Partition function of an Ising antiferromagnet on a 2×4 grid with both diagonals

Spins σ = ±1 on sites a to h have H = −ΣJσσ′ over 16 bonds.
J = −1: ab, ae, af, bc, be, bg, cd, cf, ch, dh, fg, gh
J = −2: bf, cg, dg, ef
Bound ln Z at kT = 2.

Bounds are rounded outwards (lower ones down, upper ones up), and the gaps between them come from the printed numbers.

As a trial state, keep only the tree ab, bc, ch, dg, dh, ef, fg. Correlations multiply along it, with t₁ = tanh(1/2) = 0.4621 and t₂ = tanh(1) = 0.7616, so the other bonds' J⟨σσ⟩ are: ae via bchdgf, t₁⁵t₂²; af via bchdg, −t₁⁵t₂; be via chdgf, −t₁⁴t₂²; bf via chdg, 2t₁⁴t₂; bg via chd, −t₁³t₂; cd via h, −t₁²; cf via hdg, −t₁³t₂; cg via hd, 2t₁²t₂; gh via d, −t₁t₂. Gibbs–Bogoliubov adds (−t₁² − t₁t₂ + 2t₁²t₂ − 2t₁³t₂ + 2t₁⁴t₂ − t₁⁵t₂ − t₁⁴t₂² + t₁⁵t₂²)/T to 8 ln 2 + 5 ln cosh(1/2) + 2 ln cosh(1), so ln Z ≥ 6.837. Retuning the tree's correlations gives 6.900, with dh moving most, to −0.12.

If a random tree contains each bond with probability ρ, then H is the mean of tree models with couplings J/ρ, and convexity bounds ln Z from above. With the three trees
af, bc, bf, cg, ch, dg, ef
ae, be, bg, cd, cg, fg, gh
ab, bf, cf, cg, dg, dh, ef
equally likely, ln Z ≤ 8 ln 2 + 6 ln cosh(3/2) + ln cosh(1) ≤ 11.112. Weighting all spanning trees by Π|J| makes ρ = |J| times the effective resistance: 17/46 on bc, be, bg, cd, cf, fg; 19/46 on af, gh; 10/23 on ab, ch; 21/46 on ae, dh; 11/23 on bf, cg; 14/23 on dg, ef. That gives 11.146.

Any n sites can hold Σρ ≤ n − 1, and within that limit the best ρ evens out |J|/ρ. The densest part is the whole graph, with Σ|J| = 20 for seven tree bonds. So ln Z ≤ 8 ln 2 + 7 ln cosh(10/7) ≤ 11.085, whatever the signs.

Splitting Z by the relative signs of some spins merges them into one, which feels the sum of their fields. Each line bounds one branch's ln Z with its own best ρ, after any constant ΣJσσ′/T among the merged spins.
b = f: field −2a − 2c − 3e − 2g; −1 + 7 ln 2 + 6 ln cosh(3/2) ≤ 8.985
b = −f: field e; 1 + 7 ln 2 + 3 ln cosh(4/3) + 2 ln cosh(1/2) ≤ 8.215
b = f = c: field −2a − d − 3e − 4g − h; −2 + 6 ln 2 + ln cosh(2) + 4 ln cosh(3/2) ≤ 6.9057
b = f = −c: field −2a + d − 3e + h; 6 ln 2 + 2 ln cosh(3/2) + 3 ln cosh(1) ≤ 7.1712
b = −f = c: field −d + e − 2g − h; 1 + 6 ln 2 + 3 ln cosh(4/3) + 2 ln cosh(1/2) ≤ 7.5212
b = −f = −c: field d + e + 2g + h; 1 + 6 ln 2 + 3 ln cosh(4/3) + 2 ln cosh(1/2) ≤ 7.5212
b = f = c = g: field −2a − 3d − 3e − 2h; −4 + 5 ln 2 + 4 ln cosh(3/2) ≤ 2.888
b = f = c = −g: field −2a + d − 3e; 5 ln 2 + 2 ln cosh(3/2) + 2 ln cosh(1/2) ≤ 5.417
b = f = −c = g: field −2a − d − 3e; 5 ln 2 + 2 ln cosh(3/2) + 2 ln cosh(1/2) ≤ 5.417
b = f = −c = −g: field −2a + 3d − 3e + 2h; 5 ln 2 + 4 ln cosh(3/2) ≤ 6.888
b = −f = c = g: field −3d + e − 2h; 5 ln 2 + 2 ln cosh(3/2) + 2 ln cosh(1/2) ≤ 5.417
b = −f = c = −g: field d + e; 2 + 5 ln 2 + 4 ln cosh(1/2) ≤ 5.947
b = −f = −c = g: field −d + e; 2 + 5 ln 2 + 4 ln cosh(1/2) ≤ 5.947
b = −f = −c = −g: field 3d + e + 2h; 5 ln 2 + 2 ln cosh(3/2) + 2 ln cosh(1/2) ≤ 5.417
The table sums Z over these branches and those of further splits, giving each its own retuned tree for the lower bound. The spins are picked greedily for the upper bound, in an untimed search. Gaps are relative to ln Z − 8 ln 2, which by enumeration is 1.749.
spins merged | ln Z ≥ | ln Z ≤ | gap | time
bf | 7.182 | 9.366 | 125% | 0.06 s
bfc | 7.208 | 8.699 | 85% | 0.1 s
bfcg | 7.281 | 7.888 | 35% | 0.1 s
bfcga | 7.287 | 7.573 | 16% | 0.1 s

Of twelve rings of 3 bonds, all are frustrated; of 17 rings of 4 bonds, none is frustrated. Enumeration gives the levels −8 (×6), −6 (×28), −4 (×54), −2 (×52), … and ln Z = 7.294. Bethe's choice ρ = 1 gives 8.722, which the bounds already show to be too high. At other temperatures, without branching, ln Z is bounded as follows.
T | tree ≥ | exact | reweighted ≤
8 | 5.66 | 5.72 | 5.99
4 | 5.97 | 6.13 | 7.20
1 | 9.94 | 10.39 | 20.72
1/2 | 17.45 | 17.88 | 40.70